Two-sided bounds on the ionization energies of carbon disulfide

Carbon disulfide, CS₂, is linear, in the order S–C–S along z. It has S–C = 1.56 Å. Ĥ is the Coulomb Hamiltonian of 12 electrons (26 more are frozen) in 10 orbitals: 6σg² 5σu² 2πu⁴ 2πg⁴ of Hartree–Fock (RHF) in cc-pVDZ, and the 4 virtual combinations closest to the STO-3G space. Its rounded integrals define a finite-basis problem, not the continuum one. Energies are in eV, with totals counted from E(RHF) = −832.926 Eh. The Fock levels are 6σg −18.44 (83% on S), 5σu −15.78 (77% on S), 2πu −14.27 (57% on S), 2πg −10.11 (100% on S), 3πu 4.14 (56% on C), 7σg 10.08 (62% on S) and 6σu 18.93 (57% on S). Percentages are uncertified weights of orbitals on sets of like atoms and, below, of vectors in excitations i → a of the RHF determinant (only the largest are listed).

ψ is the lowest of 1844 ¹Ag states (in D₂h). Bound the vertical ionization energies I₁ ≤ I₂ ≤ …, counted within each symmetry, to ²B₃g, ²B₃u and ²B₁u states of CS₂⁺ in the same orbitals, with trial spaces of up to n + 1 holes and n particles (1h, 2h1p, …) and sharp floors under higher levels. Bounds are rounded outwards. Widths are taken from the printed bounds; other table entries, intermediate steps and diagnostics use unrounded values.

As exceptions, the intervals for I + ε and comparisons between bounds come from the printed numbers. In the tables, the Ritz value θ₁ is an upper bound, and so is rounded up.

A converged Temple bound fixes ψ's energy at −2.8142. Counted from there, Ritz values θ_j are upper bounds on I_j. Let W be the Gram matrix of their residuals, with W₁₁ = σ₁². Let β_m be level m + 1, rounded down after an untimed diagonalization and proved by a Cholesky factorization, so that I_(m+1) ≥ β_m. If θ_m < β_m, the eigenvalues of the m×m matrix θ_j δ_jk − W_jk/√((β_m − θ_j)(β_m − θ_k)) are lower bounds on I₁ to I_m (Lehmann; Temple for m = 1).

²B₃g has 3460 states, beginning with 89% 2πg hole, 94% 2πu 2πg → 3πu, 94% 2πu 2πg → 3πu and 95% 2πu 2πg → 3πu, and β₁ = 16.97, β₂ = 18.20 and β₃ = 18.30. The bare 2πg hole has θ = 10.111 + 2.814, and 15% of its variance is from 2h1p terms; its largest part is 23% 2πu² 2πg → 3πu². At 4h3p, θ₁ = 9.714, θ₂ = 17.060, W₁₁ = 8.724, W₂₂ = 5.092 and |W₁₂| = 0.02511. Temple gives I₁ ≥ 9.714 − 8.724/(16.97 − 9.714) ≈ 8.51. For m = 2 the diagonal is 9.714 − 8.724/8.486 = 8.69 and 17.060 − 5.092/1.140 = 12.59, and the coupling 0.02511/√(8.486×1.140) = 0.00807, so I₁ ≥ 8.68 and I₂ ≥ 12.59.
space | size | ms | θ₁ | σ₁ | I₁ ≥ (m = 1) | I₁ ≥ (m = 2) | I₁ ≥ (m = 3) | I₂ without β₁
1h | 1 | 19 | 12.93 | 10.7 | −15.14 | – | – | –
2h1p | 19 | 51 | 11.99 | 9.80 | −7.25 | – | – | ≤ 18.46
3h2p | 175 | 61 | 9.86 | 3.95 | 7.66 | −1527 | – | [7.98, 18.18]
4h3p | 757 | 140 | 9.72 | 2.95 | 8.51 | 8.68 | −666 | [12.59, 17.07]
5h4p | 1847 | 1900 | 9.597 | 0.898 | 9.487 | 9.502 | 6.819 | [15.97, 17.00]
6h5p | 2865 | 7800 | 9.590 | 0.414 | 9.566 | 9.569 | 9.570 | [16.903, 16.978]
At 3h2p, m = 2 is 700 times looser than Temple.

²B₃u has 3480 states, beginning with 73% 2πu hole, 85% 2πg² → 3πu, 86% 2πg² → 3πu and 84% 2πg² → 3πu, and β₁ = 15.46, β₂ = 15.90 and β₃ = 16.58. The bare 2πu hole has θ = 14.265 + 2.814, and 22% of its variance is from 2h1p terms; its largest part is 15% 2πu 2πg² → 3πu². At 3h2p, Temple gives I₁ ≥ 13.026 − 4.222²/(15.46 − 13.026) ≈ 5.70.
space | size | ms | θ₁ | σ₁ | I₁ ≥ (m = 1) | I₁ ≥ (m = 2) | I₁ ≥ (m = 3)
1h | 1 | 24 | 17.08 | 10.5 | – | – | –
2h1p | 19 | 62 | 14.95 | 9.38 | −156 | – | –
3h2p | 175 | 71 | 13.03 | 4.22 | 5.70 | – | –
4h3p | 763 | 200 | 12.78 | 3.08 | 9.23 | −26.43 | −4.62
5h4p | 1853 | 2200 | 12.64 | 0.783 | 12.41 | 12.23 | 12.47
6h5p | 2879 | 6700 | 12.627 | 0.440 | 12.558 | 12.566 | 12.577
At 6h5p, m = 3 is 1.4 times as tight as Temple. At 4h3p, m = 2 is 11 times looser than Temple.

²B₁u has 3488 states, beginning with 85% 5σu hole, 64% 5σu 2πu → 3πu, 50% 5σu 2πu → 3πu and 61% 2πu 2πg → 7σg, and β₁ = 21.90, β₂ = 22.07 and β₃ = 22.85. The bare 5σu hole has θ = 15.778 + 2.814, and 24% of its variance is from 2h1p terms; its largest part is 24% 5σu 2πu² → 3πu². At 3h2p, Temple gives I₁ ≥ 15.162 − 3.961²/(21.90 − 15.162) ≈ 12.83.
space | size | ms | θ₁ | σ₁ | I₁ ≥ (m = 1) | I₁ ≥ (m = 2) | I₁ ≥ (m = 3)
1h | 1 | 18 | 18.60 | 10.4 | −14.38 | – | –
2h1p | 21 | 50 | 17.14 | 9.07 | −0.12 | – | –
3h2p | 177 | 53 | 15.17 | 3.96 | 12.83 | – | –
4h3p | 767 | 120 | 14.96 | 2.81 | 13.81 | −570 | 8.30
5h4p | 1857 | 1900 | 14.839 | 0.752 | 14.758 | 14.417 | 14.768
6h5p | 2885 | 8500 | 14.834 | 0.348 | 14.816 | 14.816 | 14.818
At 4h3p, m = 2 is 510 times looser than Temple.

The best bounds, including those from β, compare with Koopmans' theorem (ε is the Fock level, as rounded) as follows, for the distinct tabulated levels enclosed to within 2 eV:
state | largest part | I | width/I | Koopmans' −ε | I + ε
1 ²B₃g | 89% 2πg hole | [9.570, 9.590] | 0.21% | 10.11 | [−0.540, −0.520]
1 ²B₃u | 73% 2πu hole | [12.577, 12.627] | 0.40% | 14.27 | [−1.693, −1.643]
1 ²B₁u | 85% 5σu hole | [14.818, 14.834] | 0.11% | 15.78 | [−0.962, −0.946]
2 ²B₃g | 94% 2πu 2πg → 3πu | [16.97, 16.978] | 0.047% | – | –